Building the Kantorovich potential of four electrons on 10 sites of a triangular lattice

A finite lattice model has four electrons, at most one per site. Along two unit vectors at 60°, the sites are A (2,0), B (1,1), C (2,1), D (3,1), E (0,2), F (1,2), G (2,2), H (0,3), J (1,3), K (1,4):

    A
   B C D
  E F G
   H J
      K

The softened Coulomb pair energy 120/√(r² + 1) is rounded to w = 85, 60, 54, 42, 38, 32 at squared distances r² = 1, 3, 4, 7, 9, 13. The mean occupations are ρ = A 0.2, B 0.4, C 0.4, D 0.4, E 0.4, F 0.6, G 0.6, H 0.4, J 0.4, K 0.2. A plan is a mixture of configurations (lists of occupied sites) with these means, and V is the least mean repulsion of any plan. No quantum state with these occupations has less.

The pair energies are
   B  C  D  E  F  G  H  J  K
A 85 85 60 54 60 54 42 42 32
B    85 54 85 85 60 60 54 38
C       85 60 85 85 54 60 42
D          42 60 85 42 54 42
E             85 54 85 60 42
F                85 85 85 54
G                   60 85 60
H                      85 60
J                         85

Given any potential u on the sites, call a configuration's repulsion minus its sum of u its net energy. If c is the lowest of the 210 net energies, averaging gives V ≥ c + Σ u_i ρ_i. Start from u = 0. The lowest configuration is ADEK, so V ≥ c = 60 + 54 + 32 + 42 + 42 + 42 = 272.

If every lowest configuration has at most k electrons in a set S, but ρ(S) > k, raising u on S by δ gains δ(ρ(S) − k), until a fuller configuration ties. Each step scans many sets for an S with a large gain. It lists the configurations that are lowest, then one that ties with them soonest and its present net energy. A site written twice counts double, and is raised by 2δ.
1. S = BCFGJ has ρ = 2.4 but gets none from ADEK. AEGK has 1 there, at 296, so δ = 24. Now u = (0, 24, 24, 0, 0, 24, 24, 0, 24, 0), c = 272, V ≥ 329.6.
2. S = CDFGHJ has ρ = 2.8 but gets at most 2 from ADEK, AEGK, BDHK. ADHJ has 3 there, at 325 − 24 = 301, so δ = 29. Now u = (0, 24, 53, 29, 0, 53, 53, 29, 53, 0), c = 214, V ≥ 352.8.
3. S = FG has ρ = 1.2 but gets none from ADHJ, BDHJ, BDHK, CDHK. ADFJ has 1 there, at 361 − 29 − 53 − 53 = 226, so δ = 12. Now u = (0, 24, 53, 29, 0, 65, 65, 29, 53, 0), c = 214, V ≥ 367.2.
4. S = BCEFGJ has ρ = 2.8 but gets at most 2 from ADFJ, ADFK, ADHJ, AGHK, BDGH, BDHJ, BDHK, CDHK, CGHK. BDFJ has 3 there, at 392 − 24 − 29 − 65 − 53 = 221, so δ = 7. Now u = (0, 31, 60, 29, 7, 72, 72, 29, 60, 0), c = 200, V ≥ 372.8.
5. S = EFH has ρ = 1.4 but gets at most 1 from ADFJ, BDFJ, BDGH, BDGJ, BDHJ, CGHK. AFGH has 2 there, at 386 − 72 − 72 − 29 = 213, so δ = 13. Now u = (0, 31, 60, 29, 20, 85, 72, 42, 60, 0), c = 187, V ≥ 378.
6. S = E has ρ = 0.4 but gets none from ADFJ, AFGH, BDFJ, BDGH, BDHJ, CGHK, DFHK. CEGK has 1 there, at 343 − 60 − 20 − 72 = 191, so δ = 4. Now u = (0, 31, 60, 29, 24, 85, 72, 42, 60, 0), c = 187, V ≥ 379.6.
7. S = BCEFH has ρ = 2.2 but gets at most 2 from ADFJ, AFGH, BDFJ, BDGH, BDHJ, CEGK, CGHK, DEFK, DFHK. CFHK has 3 there, at 380 − 60 − 85 − 42 = 193, so δ = 6. Now u = (0, 37, 66, 29, 30, 91, 72, 48, 60, 0), c = 175, V ≥ 380.8.
8. S = BCEFGHJ has ρ = 3.2 but gets at most 3 from AFGH, BDFJ, BDGH, BDHJ, CEGK, CFHK, CGHK, DEFK, DFHK. CEGJ has 4 there, at 404 − 66 − 30 − 72 − 60 = 176, so δ = 1. Now u = (0, 38, 67, 29, 31, 92, 73, 49, 61, 0), c = 172, V ≥ 381.
9. S = ABBCEEFH has ρ = 3.2 but gets at most 3 from AFGH, BDFJ, BDGH, BDHJ, CEGJ, CEGK, CFHK, CGHK. BCGH has 4 there, at 404 − 38 − 67 − 73 − 49 = 177, so δ = 5. Now u = (5, 48, 72, 29, 41, 97, 73, 54, 61, 0), c = 157, V ≥ 382.
10. S = BEEFH has ρ = 2.2 but gets 2 from AFGH, BCGH, BDFJ, BDGH, BDHJ, CEGJ, CEGK, CFHK. BDFH has 3 there, at 386 − 48 − 29 − 97 − 54 = 158, so δ = 1. Now u = (5, 49, 72, 29, 43, 98, 73, 55, 61, 0), c = 155, V ≥ 382.2.

The lowest configurations can now be mixed into ρ, and such a plan attains the bound:
probability | configuration | repulsion | sum of u
0.2 | AFGH | 60 + 54 + 42 + 85 + 85 + 60 = 386 | 231
0.2 | BCGH | 85 + 60 + 60 + 85 + 54 + 60 = 404 | 249
0.2 | BDFJ | 54 + 85 + 54 + 60 + 54 + 85 = 392 | 237
0.2 | CEGK | 60 + 85 + 42 + 54 + 42 + 60 = 343 | 188
0.2 | DEFJ | 42 + 60 + 54 + 85 + 60 + 85 = 386 | 231
Hence V = 0.2·386 + 0.2·404 + 0.2·392 + 0.2·343 + 0.2·386 = 382.2, which is 104.96 below the mean field, Σ_{i<j} w_ij ρ_i ρ_j = 487.16. Relative to that 104.96, the gap was 105% initially, 28% after step 2, 4.0% after step 5, 1.1% after step 8 and 0.19% after step 9.

An error in the potential leaves the bound valid, at this price:
change | a lowest configuration | change in c | change in Σ u_i ρ_i | loss
u_F + 5 | AFGH | −5 | 3 | 2
u_F − 5 | BCGH | 0 | −3 | 3
u_B + 5 | BCGH | −5 | 2 | 3
u_B − 5 | AFGH | 0 | −2 | 2
u_D + 5 | BDFH | −5 | 2 | 3
u_D − 5 | AFGH | 0 | −2 | 2
u_H + 5 | AFGH | −5 | 2 | 3
u_H − 5 | BDFJ | 0 | −2 | 2